Relaxation of a shock in a biased exclusion process with up to 2 particles a site

A particle hops from a site with a to a neighbour with b at rate u(a)v(b) times 3/4 to the right and 1/4 to the left, where u(1…2) = 1, 1 and v(0…1) = 3, 4. Detailed balance makes minus the generator similar to a symmetric H = Σhᵢ on the infinite chain. Bound Δ, the infimum of its positive spectrum over finite changes to the empty chain, the full chain and the kink that is empty on the left and full on the right.

All bounds are rounded outwards (lower ones down, upper ones up). The percentage width comes from the printed bounds, as does the percentage after “more than”, which is rounded up.

By occupations, minus the generator has these nonzero blocks on one bond:
01 10: [[3,−3], [−9,9]]/4, eigenvalues 0, 3
02 11 20: [[3,−3,0], [−12,16,−4], [0,−9,9]]/4, eigenvalues 0, 7/4, 21/4
12 21: [[1,−1], [−3,3]], eigenvalues 0, 4
The largest eigenvalue of any block is at most 21/4. The slowest blocks on two bonds are
002 011 020 101 110 200: [[3,−3,0,0,0,0], [−12,19,−4,−3,0,0], [0,−9,12,0,−3,0], [0,−9,0,12,−3,0], [0,0,−12,−9,25,−4], [0,0,0,0,−9,9]]/4, characteristic polynomial x(x − 3)(16x² − 112x + 111)(16x² − 160x + 273), eigenvalues 0, (14 − √85)/4, (20 − √127)/4, 3, (14 + √85)/4, …
012 021 102 111 120 201 210: [[7,−4,−3,0,0,0,0], [−12,15,0,−3,0,0,0], [−9,0,12,−3,0,0,0], [0,−12,−12,32,−4,−4,0], [0,0,0,−9,13,0,−4], [0,0,0,−9,0,12,−3], [0,0,0,0,−12,−9,21]]/4, eigenvalues 0, 1.32, 3.09, 3.19, 4.42, …
022 112 121 202 211 220: [[3,−3,0,0,0,0], [−12,20,−4,−4,0,0], [0,−12,16,0,−4,0], [0,−9,0,12,−3,0], [0,0,−12,−12,28,−4], [0,0,0,0,−9,9]]/4, characteristic polynomial x(2x² − 22x + 39)(16x³ − 176x² + 547x − 444), eigenvalues 0, 1.27, (11 − √43)/2, 3.51, 6.22, …

Upper bounds. A lone particle or hole has the band w(1 − (√3/2)cos k), with w = 3 or 4, so Δ ≤ 0.401924. A kink's sector has exactly one zero mode, so by min–max the second level of any truncation is at least Δ. The configurations …0022…, …001122…, …0010122…, …002022…, …0012122… give [[3,−3,0,0,0], [−12,23,−3,−4,−4], [0,−9,19,0,0], [0,−9,0,15,0], [0,−12,0,0,23]]/4, whose lowest level is about 0.190 and whose second is at most 2.76. A droplet, a few particles in the empty chain or holes in the full one, has no zero mode, so its first level counts. It is taken up to translation, at k = 0. Keeping more and more configurations:
sector of | configurations kept | Δ ≤ | seconds, including any abandoned larger truncations
…0022… | 5, 19, 147 | 2.76, 1.26, 0.649 | 0.7
…00122… | 6, 22, 164 | 2.60, 1.41, 0.726 | 0.8
…00200… | 3, 5, 9, 15, 31 | 1.05, 0.844, 0.768, 0.753, 0.751 | 0.04
…002100… | 8, 19, 53, 134, 526 | 1.46, 1.15, 1.06, 1.04, 1.04 | 1
…22022… | 3, 5, 9, 15, 31 | 1.21, 0.991, 0.920, 0.910, 0.909 | 0.05
…220122… | 8, 19, 53, 134, 526 | 1.62, 1.31, 1.22, 1.21, 1.21 | 1

Lower bounds. Let εₘ be the least nonzero level of m consecutive terms with open ends. Terms more than 1 apart commute, so their products are ≥ 0, and ‖h‖ ≤ 21/4. Squaring the block and adding its translates, as Knabe did, then gives Δ ≥ (mεₘ − 21/4)/(m − 1), which no length below makes positive. Gosset and Mozgunov's weights j(m + 1 − j) on the terms give (28/27)(ε₆ − 9/16) at m = 6. More flexibly, a semidefinite program makes Σᵢⱼhᵢhⱼ/(m − |i − j|) − γΣhᵢ/m + Y⊗1 − 1⊗Y ≥ 0 on the block, where Y acts on the excited states of m − 1 terms, within each class of strings that they connect. Over all translates Y cancels and only distant products are missing, so H² ≥ γH and Δ ≥ γ.
m | largest matrix | εₘ ≥ | particles in it | Gosset–Mozgunov | unknowns in Y | γ | seconds
2 | 7 | 1.195 | 2 | none | 5 | 0.322 | 0.03
3 | 19 | 0.9216 | 2 | none | 57 | 0.401923 | 0.06
4 | 51 | 0.7673 | 2 | none | – | not run | 0.01
5 | 141 | 0.6719 | 2 | none | – | not run | 0.04
6 | 393 | 0.6091 | 2 | 0.0483 | – | not run | 0.4

What mattered at m = 3. Each version of that inequality is limited by a worst block state (uncertified), whose products at distance 0, 1, … add up to about the best γ, in units of its energy. With Y = 0 it has 34, 47, 19% of its energy on successive terms, whereas Y forces equal shares.
version | % of its energy in the leading parts of h, by particles n on the bond | products by distance | γ
Y = 0 | n = 2: 53, n = 3: 47 | 2.983, −2.850, ≈0 | 0.133
no products beyond distance 1 | n = 1: 78, n = 2: 14, n = 3: 8 | 2.941, −2.541 | 0.3998
full | n = 1: 100 | 3.000, −2.598, ≈0 | 0.401923

So 0.401923 ≤ Δ ≤ 0.401924, a width of under 0.001% of the upper bound. No kink or droplet has a positive level more than 0.00025% below the lower of the lone particle's and hole's bands.